Is there a bond in the 12mδ state of NH⁷⁺?

An electron in ℝ³ has H = −½Δ − 7/r_A − 1/r_B in atomic units, with A and B fixed R apart. In ξ = (r_A+r_B)/R and η = (r_B−r_A)/R, the level that becomes 12m in the united atom, 12mδ, has axial angular momentum m = 2, 2 nodes in ξ and 7 nodes in η. With its energy E(R), does W = E + 7/R have a well, or dip under its limit at infinite R?

Bounds are rounded outwards (lower ones down, upper ones up), with distances after "good to" rounded up. The percentage and the limit on t come from the printed numbers, and are rounded down.

The levels 5dδ, 6fδ, … differ only in η nodes and never cross. At large R the first 7 go to A's n = 5 to 11, so 12mδ ends at −49/288 on A, with n = 12 and parabolic numbers n₁ = 2, n₂ = 7. There W ≈ −0.1701 + 6/R − 90/(7R²) − 72/(7R³) (uncertified), which repels at long range through the charges 1 and 6 of the fragments.

With E = −2p²/R², 2r_Ar_B(H−E) is the sum of X = −∂(ξ²−1)∂ + 4/(ξ²−1) + p²(ξ²−1) − 8Rξ on ξ > 1 and Y = −∂(1−η²)∂ + 4/(1−η²) + p²(1−η²) − 6Rη on |η| < 1. X's third eigenvalue α and Y's eighth β grow with p and cancel at the level, so 12mδ lies above a trial energy exactly when α + β > 0 there. On Laguerre and Legendre series, X and Y are diagonal plus a sum of squares. Dropping the squares beyond a cut gives exact floors under α and β, and zeroing the coefficients beyond it gives ceilings. At R = 49, cuts at N Laguerre and L Legendre terms give:
N | L | W ≥ | W ≤ | above −49/288?
4 | 15 | −0.258 | −0.016 | undecided
4 | 17 | −0.179 | −0.029 | undecided
4 | 19 | −0.114 | −0.040 | yes
5 | 21 | −0.061 | −0.048 | yes
5 | 24 | −0.055 | −0.052 | yes
6 | 27 | −0.053 | −0.052 | yes

By the virial theorem the product RE falls as R grows, with slope −⟨−½Δ⟩. So a floor under E at R keeps W ≥ −49/288 inwards as far as (RE + 7)/(−49/288). From R = 150:
E(150) ≥ −0.178, so RW ≥ 150×(−0.178) + 7 = −19.7, good to 116.
E(116) ≥ −0.18, so RW ≥ 116×(−0.18) + 7 = −13.88, good to 82.
E(82) ≥ −0.185, so RW ≥ 82×(−0.185) + 7 = −8.17, good to 49.
E(49) ≥ −0.196, so RW ≥ 49×(−0.196) + 7 = −2.604, good to 16.
E(16) ≥ −0.235, so RW ≥ 16×(−0.235) + 7 = 3.24, which isn't negative.
These 5 steps (90 ms) prove W ≥ −49/288 for all R ≤ 150. They exclude neither a well above −49/288 nor one beyond 150. The 6/R alone would allow steps of 6/(49/288) ≈ 35.3; the first is 34, and the shortest but the last 33.

At R = 49, E ≤ −0.1954 lies at least 0.0252 under −49/288, which is at least 17.6% of the repulsion 7/49. Multiplying both charges by t and dividing R by t multiplies E by t² and the repulsion by t³, so 12mδ would dip under its limit for t < 0.176.